Intermediate Hamiltonians for a deep Gaussian cluster potential with Coulomb repulsion

In the continuum in three dimensions, H = −10.4∇² + V(r), in MeV and fm, with V(r) = −120e^(−0.2r²) + 6 erf(0.75r)/r. Bound the lowest level E with ℓ = 2 and with ℓ = 3, by splitting off a solvable Coulomb Hamiltonian H₀ and projecting the rest on N functions. Errors, in brackets, are relative to the binding energy.

Bounds are rounded outwards (lower ones down, upper ones up), and the Sturmians' κ and Z in the safe direction. Errors come from the printed numbers.

Write H = H₀ + W with W > 0. By Cauchy–Schwarz, W ≥ Σ|i⟩(B⁻¹)ᵢⱼ⟨j| for any N functions, where Bᵢⱼ = ⟨i|1/W|j⟩. Bazley takes H₀'s lowest eigenstates, so the levels are bounded below by those of an N×N matrix, but capped at the first level of H₀ that is left out. Ritz's upper bound uses ⟨i|W|j⟩ in place of B⁻¹. Integrals and eigenvalues are enclosed in interval arithmetic, and errors are measured from the middle of a validated node count's interval. The tables give that matrix's lowest eigenvalue, the cap, and the resulting bounds.

For ℓ = 2, −24.20869 < E < −24.20868. The base potential −116/r leaves W = 116/r + 6 erf(0.75r)/r − 120e^(−0.2r²). H₀'s levels begin −4205/117, −4205/208 and −841/65, and its first two reduced radial functions are r³e^(−145r/78) and (1 − 145r/312)r³e^(−145r/104). In the first, ⟨1/W⟩ ≈ 0.1254809, whose inverse 7.96934 replaces ⟨W⟩ ≈ 13.4479. For N = 2, with normalized functions, B ≈ [[0.125481, 0.0257984], [0.0257984, 0.0548731]] and B⁻¹ ≈ [[8.82208, −4.14767], [−4.14767, 20.1739]].
N | matrix's lowest | cap | lower | Ritz
1 | −27.97 | −4205/208 | −28.0 (16%) | −22.4 (7.5%)
2 | −27.74 | −841/65 | −27.8 (15%) | −22.5 (7.1%)
3 | −27.69 | −4205/468 | −27.7 (14%) | −22.5 (7.1%)
4 | −27.67 | −4205/637 | −27.7 (14%) | −22.6 (6.6%)
6 | −27.67 | −4205/1053 | −27.7 (14%) | −22.6 (6.6%)

The deeper base −220/r, tuned for N = 6, has the levels −15125/117, −15125/208 and −605/13. In its lowest state, ⟨1/W⟩ ≈ 0.00792703, whose inverse 126.151 replaces ⟨W⟩ ≈ 165.667. For N = 2, with normalized functions, B ≈ [[0.007927027, −0.003003515], [−0.003003515, 0.01493059]] and B⁻¹ ≈ [[136.5593, 27.47098], [27.47098, 72.50280]].
N | matrix's lowest | cap | lower | Ritz
1 | −3.12 | −15125/208 | −72.8 (201%) | 36.4 (250%)
2 | −24.1896 | −605/13 | −46.6 (92%) | −24.121 (0.36%)
3 | −24.21305 | −15125/468 | −32.4 (34%) | −24.185 (0.098%)
4 | −24.215205 | −15125/637 | −24.2153 (0.027%) | −24.1995 (0.038%)
6 | −24.21504 | −14.3637 | −24.2151 (0.026%) | −24.2032 (0.023%)
The cap sets the lower bound on E at N = 1, 2 and 3.

Bound Coulomb states are not complete, but the Sturmians Sₙ, which are r³ e^(−κr) times Laguerre polynomials orthonormal in the weight 1/r, are. With a base −Z/r, they make H₀ + 10.4κ² diagonal, with entries 20.8κ(n + 3) − Z for n = 0, 1, …. Projecting W on Sₙ/r then proves E ≥ −10.4κ² if that diagonal plus B⁻¹ is positive, and no omitted entry is negative. Any Z ≥ 110 keeps W positive, and Z is taken about as large as the omitted entries allow. The Ritz column uses its own κ, at which −10.4κ² is its result. For N = 1, κ = 1.577 and Z = 130 give the entries −31.5952 and 1.2064, and B⁻¹ ≈ 31.6057 lifts the first to 0.011. For N = 2, κ = 1.542 and Z = 160 give the entries −63.7792, −31.7056 and 0.368. Then B ≈ [[0.01534968, 0.002554636], [0.002554636, 0.01094941]], and the sum [[4.00063, −15.8139], [−15.8139, 63.3131]] has determinant 3.2.
N | κ | Z | lower | Sturmian Ritz | time
1 | 1.577 | 130 | −25.9 (7.0%) | none found | 90 ms
2 | 1.542 | 160 | −24.73 (2.2%) | −23.0 (5.0%) | 0.4 s
3 | 1.5292 | 190 | −24.32 (0.46%) | −23.1 (4.6%) | 0.6 s
4 | 1.52648 | 222 | −24.234 (0.10%) | −23.89 (1.3%) | 0.9 s
6 | 1.52588 | 285 | −24.2145 (0.024%) | −24.173 (0.15%) | 1.5 s
From below, six Sturmians beat the best result with six bound states.

For ℓ = 3, −4.746 < E < −4.745. With the base −116/r, H₀'s levels begin −4205/208, −841/65 and −4205/468, and its first two reduced radial functions are r⁴e^(−145r/104) and (1 − 29r/104)r⁴e^(−29r/26). In the first, ⟨1/W⟩ ≈ 0.0696073, whose inverse 14.3663 replaces ⟨W⟩ ≈ 18.7741. For N = 2, with normalized functions, B ≈ [[0.0696073, 0.0185734], [0.0185734, 0.0655785]] and B⁻¹ ≈ [[15.5408, −4.40152], [−4.40152, 16.4955]].
N | matrix's lowest | cap | lower | Ritz
1 | −5.850 | −841/65 | −12.94 (173%) | −1.44 (70%)
2 | −6.586 | −4205/468 | −8.99 (89%) | −2.58 (46%)
3 | −6.6902 | −4205/637 | −6.70 (41%) | −3.11 (34%)
4 | −6.688 | −4205/832 | −6.69 (41%) | −3.37 (29%)
6 | −6.644 | −841/260 | −6.65 (40%) | −3.61 (24%)
The cap sets the lower bound on E at N = 1 and 2.

The deeper base −140/r, tuned for N = 6, has the levels −6125/208, −245/13 and −6125/468. In its lowest state, ⟨1/W⟩ ≈ 0.0408655, whose inverse 24.4705 replaces ⟨W⟩ ≈ 25.6535. For N = 2, with normalized functions, B ≈ [[0.0408655, 0.00393733], [0.00393733, 0.0396138]] and B⁻¹ ≈ [[24.7071, −2.45571], [−2.45571, 25.4878]].
N | matrix's lowest | cap | lower | Ritz
1 | −4.977 | −245/13 | −18.9 (298%) | −3.79 (20%)
2 | −5.247 | −6125/468 | −13.09 (176%) | −4.19 (12%)
3 | −5.298 | −125/13 | −9.62 (103%) | −4.32 (9.0%)
4 | −5.308 | −6125/832 | −7.37 (55%) | −4.36 (8.1%)
6 | −5.311 | −245/52 | −5.32 (12%) | −4.39 (7.5%)
The cap sets the lower bound on E at N = 1, 2, 3 and 4.

With Sturmians, the entries are 20.8κ(n + 4) − Z. For N = 1, κ = 1.116 and Z = 116 give the entries −23.1488 and 0.064, and B⁻¹ ≈ 41.0697 lifts the first to 18. For N = 2, κ = 0.93 and Z = 116 give the entries −38.624, −19.28 and 0.064. Then B ≈ [[0.01659652, 0.01133997], [0.01133997, 0.02533330]], and the sum [[48.1786, −38.8555], [−38.8555, 37.5867]] has determinant 300.
N | κ | Z | lower | Sturmian Ritz | time
1 | 1.116 | 116 | −12.96 (173%) | none found | 0.1 s
2 | 0.93 | 116 | −9.00 (90%) | none found | 0.3 s
3 | 0.835 | 118 | −7.26 (53%) | none found | 0.5 s
4 | 0.765 | 125 | −6.09 (28%) | none found | 0.6 s
6 | 0.703 | 146 | −5.14 (8.3%) | none found | 0.9 s
From below, six Sturmians beat the best result with six bound states.